Sums of squares for a spin-½ chain with XXZ and XX terms

Each site n ∈ ℤ has a spin ½, with Pauli matrices Xₙ, Yₙ, Zₙ, and

H = Σₙ [−XₙXₙ₊₁Zₙ₊₂ + 0.5 XₙXₙ₊₁].

Bound the ground-state energy per site, e, by writing H as a constant plus squares.

Bounds are rounded outwards (lower ones down, upper ones up), but values after ≈ are rounded to the nearest. Gaps come from the printed numbers.

Term by term, e ≥ −1.5. Anticommuting terms do better, with a term shared among its translates where that helps: (−0.5X₁X₂Z₃ − 0.5X₂X₃Z₄ + 0.5X₃X₄)² = 0.75, so e ≥ −√0.75 ≥ −0.867.

A square A†A has a nonnegative mean, and a Pauli string's lies in [−1, 1]. Write ≃ for equality once summed over translates.
A = 10 + Z₃ + 6X₃X₄ − 4X₁X₂Z₃ − 5X₂X₃Z₄ − 2X₃X₄Z₅ has A†A = 182 + 20Z₃ − 24Z₅ − 8X₁X₂ + 120X₃X₄ − 80X₁X₂Z₃ − 100X₂X₃Z₄ − 40X₃X₄Z₅ ≃ 182 − 4Z₁ + 112X₁X₂ − 220X₁X₂Z₃.
The summand of H is then ≃ (1/224) A†A − 13/16 + (1/56) Z₁ − (1/56) X₁X₂Z₃, so e ≥ −13/16 − 1/56 − 1/56 = −95/112 ≈ −0.8482.

Matrix-product states of bond dimension χ give e ≤ −0.785 (χ = 2), −0.7959 (χ = 4) and −0.7960 (χ = 8 to 32). The best product state found has −0.7581, which puts the correlation energy at about 0.0379. Gaps to −0.7960 below are fractions of that.

A semidefinite program finds the best squares built from all strings, of limited length, in a window of sites, with leftover terms of H bounded by their size:

most factors | most sites spanned | window | strings | e ≥ | gap | time
1 | 1 | 4 | 13 | −1.5 | 19× | 0.02 s
1 | 1 | 12 | 37 | −1.5 | 19× | 0.02 s
2 | 2 | 4 | 40 | −0.875 | 208% | 0.02 s
2 | 2 | 10 | 112 | −0.860 | 169% | 0.1 s
2 | 3 | 6 | 100 | −0.824 | 74% | 0.09 s
3 | 3 | 4 | 112 | −0.867 | 187% | 0.07 s
3 | 3 | 6 | 208 | −0.8007 | 12% | 0.6 s
2 | 3 | 10 | 184 | −0.821 | 66% | 0.5 s
3 | 3 | 8 | 304 | −0.7990 | 7.9% | 3 s
3 | 4 | 6 | 397 | −0.7993 | 8.7% | 2 s

So −0.7990 ≤ e ≤ −0.7960. The lower bound comes from the row (3, 3, 8), by a separate certificate that is not printed.

uncertified mean | best row's optimum | trial state
XₙXₙ₊₁Zₙ₊₂ | 0.438 | 0.426
XₙXₙ₊₁ | −0.723 | −0.741
Zₙ | −0.409 | −0.416